Freezing one spin at a time: a lower bound for a 15-site piece of the square lattice in the Hubbard model

The sites, with one orbital each, lie on a square grid:

 1   2   3
 4   5   6   7
 8   9  10  11  12  13
                14  15

The 20 nearest-neighbour bonds are 1–2–3, 4–5–6–7, 8–9–10–11–12–13, 14–15, 1–4, 2–5, 3–6, 4–8, 5–9, 6–10, 7–11, 12–14 and 13–15. The Hamiltonian is H = −t Σ hᵢⱼ + U Σ nᵢ↑nᵢ↓, where hᵢⱼ = Σσ (c†ᵢσ cⱼσ + h.c.) hops along a bond. Here t = 1 and U = 4, so energies are in units of t.

We bound E₀, the lowest energy of this finite lattice model with eight electrons, from below using only 15×15 matrices.

Bounds are rounded outwards (lower ones down, upper ones up), unless marked “about”. Gaps and percentages come from the printed numbers.

The one-electron levels are ±2.966, ±2.246, ±1.789, ±1.450, ±0.854, ±0.359 and 0 (three times), so eight free electrons close a shell below a gap of 0.596. Minimizing the one-body part and the interaction separately gives about −16.90. From above, the best determinant found, which breaks spin symmetry with |n↑ − n↓| up to 0.43, gives −12.639 and a matrix-product state of bond dimension 200 gives E₀ ≤ −14.137, a correlation energy of 1.498.

Every multiplet has a state with four electrons of each spin. Write H = H↑ + H↓, where H↑ has the up spins' one-body terms and half of the interaction. The down electrons don't move in H↑ (a Falicov–Kimball model), so its minimum is found by freezing them on four sites, raising those by 2, and filling the lowest four levels. H↓ has the same minimum. There are 1,365 patterns, in 1,079 symmetry classes, and all were bounded in interval arithmetic in 0.07 s. These are the lowest eight and the highest two. A bond is cut if just one of its ends holds a frozen electron.

frozen on | equivalent patterns | bonds cut | moving electrons there | energy ≥
{1, 7, 13, 15} | 2 | 6 | 0.24 | −7.5144
{7, 13, 14, 15} | 1 | 4 | 0.20 | −7.4913
{7, 11, 13, 15} | 2 | 5 | 0.25 | −7.4588
{3, 7, 13, 15} | 2 | 6 | 0.25 | −7.4511
{5, 7, 13, 15} | 2 | 8 | 0.26 | −7.4458
{7, 8, 13, 15} | 2 | 6 | 0.24 | −7.4319
{1, 7, 11, 15} | 1 | 7 | 0.28 | −7.4291
{1, 4, 13, 15} | 2 | 5 | 0.25 | −7.4230
{2, 6, 9, 11} | 1 | 13 | 0.62 | −6.6493
{2, 4, 6, 9} | 1 | 13 | 0.62 | −6.6306

With {1, 7, 13, 15} frozen, the filled levels are −2.862, −1.918, −1.454 and −1.279, and the next is −0.342. Before rounding, the filled levels add up to the table's first energy, so E₀ ≥ 2×(−7.5144) = −15.0288. That closes 68% of the distance from −16.90 to the upper bound and leaves 60% of the correlation energy.

Nothing yet makes the frozen and the moving electrons share one density, as the two spins do at Sᶻ = 0 in any multiplet. Adding Σ wᵢ(nᵢ↑ − nᵢ↓) to H↑ and subtracting it from H↓ leaves H unchanged, and keeps the halves mirror images. A moving electron now pays wᵢ and a frozen one −wᵢ. The table gives mean densities per spin and site for the pattern above, each rounded on its own, and tuned values of w, with w₁ = 0.

equivalent sites | frozen | moving | trial state | w
1 | 1 | 0.06 | 0.22 | 0
2 | 0 | 0.36 | 0.31 | 0.17
3 | 0 | 0.31 | 0.28 | 0.04
4 | 0 | 0.33 | 0.28 | 0.12
5 | 0 | 0.29 | 0.25 | 0.11
6 | 0 | 0.36 | 0.30 | 0.19
7 | 1 | 0.06 | 0.23 | −0.02
8 | 0 | 0.31 | 0.29 | 0.07
9 | 0 | 0.32 | 0.31 | 0.15
10 | 0 | 0.39 | 0.27 | 0.08
11 | 0 | 0.31 | 0.27 | 0.11
12 | 0 | 0.45 | 0.27 | 0.15
13, 14 | 1/2 | 0.19 | 0.24 | 0.08
15 | 1 | 0.05 | 0.24 | 0.07

lowest patterns now | bonds cut | filled levels' sum ≥ | Σw over the pattern | energy ≥
{5, 9, 13, 15} | 7 | −6.8685 | 0.41 | −7.2785
{2, 8, 9, 10} | 7 | −6.8082 | 0.47 | −7.2782
{3, 4, 6, 8} | 7 | −6.8567 | 0.42 | −7.2767
{2, 3, 6, 8} | 7 | −6.8066 | 0.47 | −7.2766
{5, 13, 14, 15} | 6 | −6.9349 | 0.34 | −7.2749
{1, 2, 9, 10} | 7 | −6.8731 | 0.4 | −7.2731

So E₀ ≥ 2×(−7.2785) = −14.5570, and the gap shrinks by 53%, to 28% of the correlation energy. For other U and electron numbers N the same steps give:

U | N | a lowest pattern at w = 0 | bonds cut | E₀ ≥ | with tuned w | E₀ ≤ (determinant)
−4 | 8 | {2, 6, 9, 12} | 13 | −24.978 | −24.567 | −22.279
0.5 | 8 | {1, 7, 13, 15} | 6 | −16.516 | −16.413 | −16.351
2 | 8 | {1, 7, 13, 15} | 6 | −15.674 | −15.322 | −14.715
8 | 8 | {7, 13, 14, 15} | 4 | −14.523 | −13.889 | −10.542
16 | 8 | {7, 13, 14, 15} | 4 | −14.235 | −13.459 | −9.805
4 | 2 | {15} | 2 | −5.930 | −5.681 | −5.503
4 | 4 | {1, 8} | 4 | −10.153 | −9.859 | −9.294
4 | 6 | {3, 8, 9} | 5 | −13.384 | −12.820 | −11.586
4 | 10 | {2, 7, 8, 13, 15} | 9 | −15.124 | −14.616 | −12.245
4 | 12 | {1, 3, 5, 8, 13, 14} | 14 | −14.332 | −13.697 | −10.977
4 | 14 | {1, 3, 5, 7, 8, 10, 15} | 17 | −12.722 | −12.300 | −9.387